Band minimum with Rashba spin–orbit coupling, in a rectangular lattice with plane group pg

A spin-½ particle in the infinite plane has H = p² + 0.8 p₁σy − 0.8 p₂σx + V, where p₁ and p₂ are the components of −i∇ along ∇x and across it (on the side of ∇y), and

V = 0.5 C₁ − 0.4 C₂ + 0.4 C₃
C₁ = cos x
C₂ = sin x sin y
C₃ = cos x sin 2y

The coordinates are the phases bᵢ·r of the cell's reciprocal basis, so ∇² = ∂x² + 0.75∂y², with energies in units of ħ²b₁²/2m. Reciprocal vectors G = (h, j) have integer entries, and |G|² = h² + 0.75j². Bound its least energy E₁ over all Bloch vectors.

Bounds are rounded outwards (lower ones down, upper ones up), and squared distances are rounded up. Percentages come from the printed numbers.

Term by term V ≥ −(0.5×1 + 0.4×1 + 0.4×1) = −1.3, and subdividing the cell proves V ≥ v = −0.946. First bound E₀, the least energy of p² + V, whose eigenfunction is positive and so fully symmetric.

function | t = p² | mean square
f₁ = 1 | 0 | 1
f₂ = cos x | 1 | 1/2
f₃ = sin x sin y | 1.75 | 1/4
f₄ = sin 2y | 3 | 1/2
f₅ = cos 2x | 4 | 1/2
f₆ = cos x sin 2y | 4 | 1/4
f₇ = sin 2x sin y | 4.75 | 1/4
f₈ = cos 2x sin 2y | 7 | 1/4

C₁f₁ = f₂
C₂f₁ = f₃
C₃f₁ = f₆
Vf₁ = 0.5 f₂ − 0.4 f₃ + 0.4 f₆
C₁f₂ = (1/2) f₁ + (1/2) f₅
C₂f₂ = (1/2) f₇
C₃f₂ = (1/2) f₄ + (1/2) f₈
Vf₂ = 0.25 f₁ + 0.2 f₄ + 0.25 f₅ − 0.2 f₇ + 0.2 f₈

Orthogonal to f₁ and f₂, p² + V ≥ t + v ≥ 1.75 − 0.946 = 0.804. So E = −0.166 is a lower bound if the Schur complement of p² + V − E on f₁ and f₂ is nonnegative. Each other function lowers that by at most the product of its couplings over t + v − E, which leaves [[a, b], [b, c]], with
a = 0.166 − 0.04/0.97 − 0.04/3.22 ≥ 0.1123
c = 0.583 − 0.02/2.22 − 0.03125/3.22 − 0.01/3.97 − 0.01/6.22 ≥ 0.5601
b = 0.25
As a > 0 and ac ≥ b², E₀ ≥ −0.166. From above, f₁ + u f₂ has energy (0.5 u + 0.5 u²)/(1 + 0.5 u²), and u = −0.45 gives E₀ ≤ −0.112. More functions give −0.1449 ≤ E₀ ≤ −0.1448.

Without V the least energy is min [p² − 0.8 |p|] = −0.16, so E₁ ≥ −1.106. Multiplying the minimizing spinor plane wave by that eigenfunction gives E₁ ≤ E₀ − 0.16 ≤ −0.304. Completing squares, H = (p₁ + 0.4σy)² + (p₂ − 0.4σx)² − 0.32 + V. A gauge field, even a matrix one, can't bring the kinetic energy below that of the spinor's modulus, so this diamagnetic inequality gives E₁ ≥ E₀ − 0.32 ≥ −0.465. Or give a share s of p² to the spin terms and the rest to V, and add the two parts' least energies. These rows include the best of s = 0.1, 0.2, …, 0.9:

s | spin part ≥ | lattice part ≥ | E₁ ≥
0.4 | −0.400 | −0.217 | −0.617
0.6 | −0.267 | −0.284 | −0.551
0.8 | −0.200 | −0.408 | −0.608

V's symmetries, with the spin turned to match, and time reversal leave 1/4 of the zone, a quadrilateral with corners Γ = (0, 0), Y = (0, 1/2), X = (1/2, 0) and S = (1/2, 1/2). Keep 142 spinor waves, and use H ≥ p² − 0.8 |p| − 0.946 on the rest, with |p| ≥ |G| − max |k|, in a Schur complement at energy 0.5, to get a lower matrix. Cut the domain into cells, and let μ be the lower matrix's least eigenvalue at k, which is at most the lowest band there. For any point c, μ − |k − c|² is concave in k, so its least value at the corners bounds the whole cell. With rounded entries, eight triangles give E₁ ≥ −0.382:

corners | μ there | c | squared distance to c | least difference
Γ, Y, (1/4, 1/4) | −0.243, −0.353, −0.352 | (0.12, 0.38) | 0.123, 0.026, 0.030 | −0.382
Γ, X, (1/4, 1/4) | −0.243, −0.308, −0.352 | (0.32, 0.16) | 0.122, 0.052, 0.011 | −0.365
(1/4, 1/4), Y, (1/4, 1/2) | −0.352, −0.353, −0.354 | (0.13, 0.38) | 0.028, 0.028, 0.026 | −0.381
(1/4, 1/4), (1/4, 1/2), (3/8, 3/8) | −0.352, −0.354, −0.366 | (0.32, 0.38) | 0.018, 0.016, 0.004 | −0.370
(1/4, 1/4), X, (1/2, 1/4) | −0.352, −0.308, −0.363 | (0.4, 0.25) | 0.023, 0.057, 0.010 | −0.375
(1/4, 1/4), (1/2, 1/4), (3/8, 3/8) | −0.352, −0.363, −0.366 | (0.4, 0.27) | 0.023, 0.011, 0.009 | −0.375
(3/8, 3/8), (1/4, 1/2), S | −0.366, −0.354, −0.353 | (0.37, 0.45) | 0.005, 0.017, 0.019 | −0.372
(3/8, 3/8), (1/2, 1/4), S | −0.366, −0.363, −0.353 | (0.45, 0.35) | 0.007, 0.010, 0.020 | −0.373

Ritz's value at about (0.500, 0.342), found by the bisection below, gives E₁ ≤ −0.367356. The slack is the distance to the best upper bound, as a share of E₀ − E₁ ≈ 0.223. Now bisect the worst cell repeatedly, each half keeping its parent's bound if that is better. Here the corner values and distances aren't rounded.

method | E₁ ≥ | slack | time
diamagnetic | −0.465 | 44% | –
sharing, s = 0.6 | −0.551 | 82% | –
two triangles | −0.424 | 25% | 29 ms
eight triangles | −0.380 | 5.7% | 0.2 s
30 triangles | −0.36768 | 0.15% | 0.8 s
120 triangles | −0.367358 | 0.00090% | 3.7 s

So −0.367358 ≤ E₁ ≤ −0.367356. At Γ the band is at least −0.243, so the minimum isn't there. The spin terms gain between 1.39 and 1.40 times what they do without V. At other couplings:

spin–orbit terms times | E₀ − E₁ | without V | a near-best k
0.5 | [0.054, 0.055] | 0.040 | (0, 0.23)
1 | [0.222, 0.223] | 0.160 | (0.50, 0.34)
1.5 | [0.483, 0.484] | 0.360 | (0.50, 0.42)